An exciton in a dielectric quantum well

Both carriers lie in the midplane of a slab of width L = 2, with 3/2 times its surroundings' permittivity, so v = 1/r + 2Σ 0.2ⁿ/√(r² + 4n²) over n ≥ 1. In excitonic units the relative motion in the continuum plane has H = −½∇² + V, with V = −v. Enclose E, the lowest level with angular momentum m = 0.

Bounds are rounded outwards (lower ones down, upper ones up), and coefficients so as to lower each tangent and raise the parabola. Gaps and percentages come from the printed numbers.

Near 0, v ≈ 1/r + 0.2231, and far out v ≈ 1.5/r − 1.875/r³. Since V ≥ −1.5/r, the Coulomb level with no nodes, n = 1/2, gives E ≥ −1.5²/(2·0.5²) = −9/2. V is convex in 1/r, so it lies above its tangent at r = 0.25, −0.219 − 1.001/r. Hence E ≥ −0.219 − 1.001²/(2·0.5²) ≥ −2.224. V is concave in r², so it lies below the parabola −1.799 + 0.6023r² that touches at r = 0.95. Its frequency is ω = √1.2046, so E ≤ −1.799 + ω ≤ −0.701.

The positive function ψ = (r + 8.8)^(0.88) exp(−2.1r) has
  Hψ/ψ = V − 2.205 + 1/r + 1.898/(r + 8.8) + 0.0528/(r + 8.8)².
Interval arithmetic shows that this exceeds −2.23 everywhere, so by Barta's theorem E does too.
Some values, each from the unrounded v:
r | r·v | V | tangent | parabola | Hψ/ψ
0.01 | 1.00 | −100 | −100 | −1.80 | −2.21
0.05 | 1.01 | −20.2 | −20.2 | −1.80 | −2.21
0.1 | 1.02 | −10.2 | −10.2 | −1.79 | −2.21
0.2 | 1.04 | −5.22 | −5.22 | −1.77 | −2.22
0.4 | 1.09 | −2.72 | −2.72 | −1.70 | −2.22
0.5 | 1.11 | −2.22 | −2.22 | −1.65 | −2.22
0.7 | 1.15 | −1.64 | −1.65 | −1.50 | −2.22
1 | 1.20 | −1.20 | −1.22 | −1.20 | −2.21
2 | 1.32 | −0.662 | −0.720 | 0.610 | −2.19

Temple's E ≥ ⟨H⟩ − variance/(ρ − ⟨H⟩) needs a floor ρ under all but one level of m = 0. The tangent at r = 2, with n = 3/2, gives −0.0878 − 1.15²/(2·1.5²) ≥ −0.3817. That is used as ρ. The trial φ = (1 − 0.1r)exp(−1.9r) has Hφ = (−1.99 + 0.1805r)exp(−1.9r) + (V + 1/r)φ, so ⟨H⟩ ≈ 2.011 − 4.226 = −2.215, the first term being kinetic, with variance 7.75e-6. Subtracting 7.75e-6/1.83 gives E ≥ −2.216.

Lehmann's and Ritz's bounds from (1 + (α − 2)r)exp(−αr), with a geometric sequence of α chosen afresh in each row. The moments (uncertified) are Ritz's, and the variance is that of the mixture with the highest Temple bound. Gaps are relative to the binding at the best upper bound.
functions | first α | ratio | ⟨r⟩ | ⟨v⟩ | variance | lower | upper | gap/binding | seconds, given the α
1 | 1.9 | – | 0.498 | 4.23 | 7.8e-6 | −2.2151000 | −2.2150957 | 1.9e-6 | 0.04
2 | 1.7 | 1.2 | 0.497 | 4.23 | 1.8e-6 | −2.21509939 | −2.21509840 | 4.5e-7 | 0.01

So −2.21509939 ≤ E ≤ −2.21509840. Half of the variance comes from r < 1.4 with one function, and from r < 1.2 with 2. Relative to the binding energy, the earlier lower bounds fall short of the best upper one by 103% (Coulomb), 0.40% (tangent) and 0.67% (Barta).

Some low levels:
m, level | tangent | parabola | lower | upper
0, 1 | −2.224 | −0.701 | −2.2151 | −2.2150
1, 1 | −0.3817 | −0.24 | −0.3656 | −0.3655
0, 2 | −0.3817 | −0.1187 | −0.3514 | −0.3513
2, 1 | −0.1654 | −0.1187 | −0.1609 | −0.1608
1, 2 | −0.1654 | −0.0689 | −0.1507 | −0.1506
0, 3 | −0.1654 | −0.0445 | −0.1457 | −0.1456
So 2p lies at least 0.0141 below 2s, with which 1/r makes it degenerate. The first two s levels' upper bounds give binding energies in the ratio 6.3, against 9 for 1/r.